Be³⁺ in a harmonic well, m = 1, odd in z: finding a lower bound with a short, complete proof

An electron moves at distance r from a charge 4 fixed at the origin, and at distance ρ from the z axis. A harmonic trap centred on the origin has frequency 10 along z and 0 across. E is the lowest level with angular momentum 1 about the z axis that is odd in z. In atomic units
  H = −∇²/2 + V, with V = 50z² − 4/r.
A large variational calculation gives E ≈ 12.49166 (computed), and the continuum for this symmetry starts at 15. The task is to prove a lower bound without a basis set, and to find an upper bound.

The configurations are 0 ≤ ρ ≤ r, and V = −4/r + 50r² − 50ρ². The lowest state is unique and has no nodes beyond those that its symmetry forces, so it is χ times a function of r and ρ, where χ = (x + iy)z. As ∇²χ = 0, ∇²(χf) = χΔf, where Δf = ∇²f + 2∇χ·∇f/χ. Then
  |∇r|² = 1, |∇ρ|² = 1, ∇r·∇ρ = ρ/r, Δr = 6/r, Δρ = 3/ρ.

The local energy of φ = χ exp(−S) is
  W = Hφ/φ = V + ΔS/2 − |∇S|²/2.
For any state ψ of this form, integration by parts gives ⟨ψ|H − W|ψ⟩ = ∫|∇ψ − ψ∇φ/φ|²/2 ≥ 0, so E ≥ inf W (Barta's inequality). Here S must be finite inside the region. It may have cusps, but no kink across a surface, which would add a delta function to W. To be checked by hand, the proof must be short, so allow at most 15 terms in the numerator of W minus a constant, as one fraction in r and ρ. Limits are for ε → 0⁺. Proved bounds are rounded outwards.

A beam search adds simple terms to S one at a time, within that limit, with constants sized from the variational calculation. At each step it keeps up to three forms of S, judged by their gap to the computed E and the length of the numerator, and in all it tries about 45. The steps below retrace the winning form, and show in hindsight that all but the last fall short of the final bound. Each new term is compared with others that are picked afterwards, from those that do clearly worse, or from the best few of those that are too long for the search.

Start with S = αr, for which
  W = (3α − 4)/r − α²/2 + 50r² − 50ρ².
A search over simple configurations finds one that bounds inf W from above.
  At r = 1/ε, ρ = 1/ε (far away, perpendicular to the axis), W tends to W₁ = −α²/2.
So inf W ≤ W₁ = −α²/2. Whatever the coefficients, that is at most 0.

Some candidates for a term βf, with all the coefficients optimized (computed):
  f | terms in the numerator | best β | inf W
  ρ⁶/r⁵ | 9 | −1.6 | −0.6
  ρ⁴/r³ | 9 | −1.6 | −0.7
  r² − ρ² | 6 | 4.0 | 10.5
  ρ²/(2 + r) | 16 | −9.3 | 0.0
  r/(3 + ρ²) | 18 | 29 | −0.3
The winning form has f = r² − ρ², for which Δf = 6, so that S = αr + β(r² − ρ²) and
  W = (3α − 4)/r + 3β + 50r² − 2(β² + 25)ρ² − (α + 2βr)²/2 + 2βρ²(α + 2βr)/r.
A search over simple configurations finds a few that bound inf W from above.
  At r = 0.6, ρ = 0.4 (at 42° to the axis), W is W₁ = −α²/2 − 2αβ/3 − 2β²/5 + 5α + 3β + 10/3.
  At r = 1/ε, ρ = 1/ε (far away, perpendicular to the axis), W tends to W₂ = 3β − α²/2.
  At r = 0.4, ρ = 0 (along the axis), W is W₃ = −α²/2 − 4αβ/5 − 8β²/25 + 15α/2 + 3β − 2.
So inf W ≤ W₁/3 + W₂/3 + W₃/3 = −α²/2 − 22αβ/45 − 6β²/25 + 25α/6 + 3β + 4/9, which is concave. Whatever the coefficients, that is at most 11.1.

Some candidates for a term γf, with all the coefficients optimized (computed):
  f | terms in the numerator | best γ | inf W
  ρ³/r² | 13 | no gain (meaning under about 1% of what is left to gain)
  (r² − ρ²)²/r² | 12 | −0.63 | 11.51
  ρ²/r | 10 | 0.47 | 11.77
  r²/(2 + r) | 14 | −0.63 | 10.65
  (r² − ρ²)/(2 + r)² | 22 | −6.9 | 11.88
Another candidate within the limit, ln(0.5 + ρ²), does better at this step. But the winning form has f = ρ²/r, for which Δf = 8/r − 8ρ²/r³, so that S = αr + β(r² − ρ²) + γρ²/r and
  W = (3α + 4γ − 4)/r − 4γρ²/r³ + 3β + 50r² − 50ρ² − (α − γρ²/r² + 2βr)²/2 − (2γρ/r − 2βρ)²/2 − ρ(2γρ/r − 2βρ)(α − γρ²/r² + 2βr)/r.
A search over simple configurations finds a few that bound inf W from above.
  At r = ε, ρ = ε (at the origin, perpendicular to the axis), εW tends to C₁ = 3α − 4, which must not be negative.
  At r = 1/ε, ρ = 1/ε (far away, perpendicular to the axis), W tends to W₁ = −α²/2 − αγ − γ²/2 + 3β.
  At r = 0.8, ρ = 0.4 (at 30° to the axis), W is W₂ = −α²/2 − 6αβ/5 − αγ/4 − 24β²/25 + 3βγ/10 − 13γ²/32 + 15α/4 + 3β + 15γ/4 + 19.
So inf W ≤ 7W₁/10 + 3W₂/10 + 3C₁/4 = −α²/2 − 9αβ/25 − 31αγ/40 − 36β²/125 + 9βγ/100 − 151γ²/320 + 27α/8 + 3β + 9γ/8 + 27/10, which is concave. Whatever the coefficients, that is at most 11.97.

Some candidates for a term δf, with all the coefficients optimized (computed):
  f | terms in the numerator | best δ | inf W
  ρ⁴/r² | 14 | no gain
  ρ⁴/(r³(2 + r)) | 31 | −0.45 | 12.11
  (r² − ρ²)²/r² | 14 | −0.19 | 12.27
  ρ⁴/r³ | 14 | −0.23 | 12.20
The winning form has f = (r² − ρ²)²/r², for which Δf = −2 + 24ρ²/r² − 22ρ⁴/r⁴, so that S = αr + β(r² − ρ²) + γρ²/r + δ(r² − ρ²)²/r².
The optimum has α ≈ 1.33, β ≈ 4.75, γ ≈ 0.623 and δ ≈ −0.191. To leave room to round the coefficients, aim for E ≥ 12.25. No short proof of that is found, nor of E ≥ 12.2, so settle for E ≥ 12.1. The best bound proved along the way is E ≥ 12.25, with S = 4r/3 + 71(r² − ρ²)/15 + 3ρ²/(5r) − (r² − ρ²)²/(5r²), but its proof is not short enough to check by hand.

Round the coefficients to fractions one at a time, optimizing the rest again. Repeat with larger denominators, and keep the shortest proof found. With S = 4r/3 + 71(r² − ρ²)/15 + 2ρ²/(3r) − (r² − ρ²)²/(5r²),
  ∂S/∂r = 2(r² − ρ²)²/(5r³) − 4(r² − ρ²)/(5r) + 4/3 − 2ρ²/(3r²) + 142r/15
  ∂S/∂ρ = 4ρ(r² − ρ²)/(5r²) + 4ρ/(3r) − 142ρ/15
  ΔS = 40/(3r) − 16ρ²/(3r³) + 144/5 − 24ρ²/(5r²) + 22ρ⁴/(5r⁴)
Multiply W − 12.1 by D = 450r⁶, which is positive, one part at a time:
  D(V − 12.1) = −1800r⁵ − 5445r⁶ + 22500r⁸ − 22500r⁶ρ²
  DΔS/2 = 3000r⁵ − 1200r³ρ² + 6480r⁶ − 1080r⁴ρ² + 990r²ρ⁴
  D|∇S|²/2 = 4(10r³ − 5rρ² + 68r⁴ + 3ρ⁴)² − 8ρ²(10r³ − 5rρ² + 68r⁴ + 3ρ⁴)(−10r + 65r² + 6ρ²) + 4r²ρ²(−10r + 65r² + 6ρ²)²
    = 400r⁶ + 800r⁴ρ² − 300r²ρ⁴ + 5440r⁷ − 7680r⁵ρ² + 1880r³ρ⁴ + 360rρ⁶ + 18496r⁸ − 18460r⁶ρ² + 1488r⁴ρ⁴ − 1416r²ρ⁶ − 108ρ⁸
  N = D(W − 12.1) = 1200r⁵ − 1200r³ρ² + 635r⁶ − 1880r⁴ρ² + 1290r²ρ⁴ − 5440r⁷ + 7680r⁵ρ² − 1880r³ρ⁴ − 360rρ⁶ + 4004r⁸ − 4040r⁶ρ² − 1488r⁴ρ⁴ + 1416r²ρ⁶ + 108ρ⁸
Put ρ = rv, with r ≥ 0 and 0 ≤ v ≤ 1. Then
  N = r⁵N₁
  N₁ = 1200 + 635r − 5440r² − 1200v² + 4004r³ − 1880rv² + 7680r²v² − 4040r³v² + 1290rv⁴ − 1880r²v⁴ − 1488r³v⁴ − 360r²v⁶ + 1416r³v⁶ + 108r³v⁸
    = r(50 + 18v² + 5v⁴)(7 − 8r − 7v² + 8rv²)² + 4(1 − r)²(1 − v²)(300 + 130r + 97rv²) + 4r(1 − v⁴)(71 + 68v²)(v² − r)² + 10rv⁴(6 − 7v²)² + 4r³v²(1 − v²)(26 + 53v⁶) + r(1 − v²)²(65 + 964r²v² + 33v⁴ + 16rv⁴ + 242v⁶ + 212r²v⁶) + 5rv⁴ + 30rv¹⁰
In the final forms, every term is a product of squares and of factors that are nonnegative in the allowed ranges, so W ≥ 12.1 everywhere, and E ≥ 12.1.

For an upper bound, try ψ = χP exp(−S), with S = αr and P a polynomial. With the parameters optimized (computed), a constant polynomial gives 17.658. Add up to three more terms, one at a time, for as long as each closes at least 5% of the gap to the computed E and leaves the working short.
For the first of them, eight candidates are tried. The best, and a few of those that do clearly worse, would give:
  ρ⁴: 14.207
  ρ²: 14.740
  r: 16.757
  r⁴: 16.601
  rρ²: 14.582
Keep ρ⁴.
The other seven are tried for the next term, and are listed in the same way:
  r³: 14.012
  rρ²: 14.122
  ρ²: 14.093
  r: 13.737
Keep r.
The other six are tried for the next term, and are listed in the same way:
  r² − ρ²: 13.727
  r⁴: 13.568
  r³: 13.683
Keep r⁴.

Take S = 15r/2 and P = 1 − 40ρ⁴ − 7r + 6r⁴. By the variational principle E ≤ ⟨WP² + |∇P|²/2⟩/⟨P²⟩, where ⟨X⟩ is the mean of X with weight |χ|² exp(−2S). Here
  W = V + ΔS/2 − |∇S|²/2 = 37/(2r) − 225/8 + 50r² − 50ρ²
  P² = 1 − 14r + 49r² + 12r⁴ − 80ρ⁴ − 84r⁵ + 560rρ⁴ + 36r⁸ − 480r⁴ρ⁴ + 1600ρ⁸
  |∇P|²/2 = 49/2 − 168r³ + 1120ρ⁴/r + 288r⁶ − 3840r²ρ⁴ + 12800ρ⁶
Averaged over directions with weight |χ|², ρ² → 4r²/7, ρ⁴ → 8r⁴/21, ρ⁶ → 64r⁶/231, ρ⁸ → 640r⁸/3003 and ρ¹⁰ → 512r¹⁰/3003. The radial integral has the weight r⁶, with r from 0 to ∞. Every integrand is then a polynomial times an exponential, and ∫rⁿ exp(−kr) = n!/kⁿ⁺¹.
With the exact means, ⟨P²⟩ ≈ 23.4368 and ⟨WP² + |∇P|²/2⟩ ≈ 318.724, which proves E ≤ 13.600.

Together, 12.1 ≤ E ≤ 13.600, a window of 1.5. The continuum for this symmetry starts at 15, so the state is bound.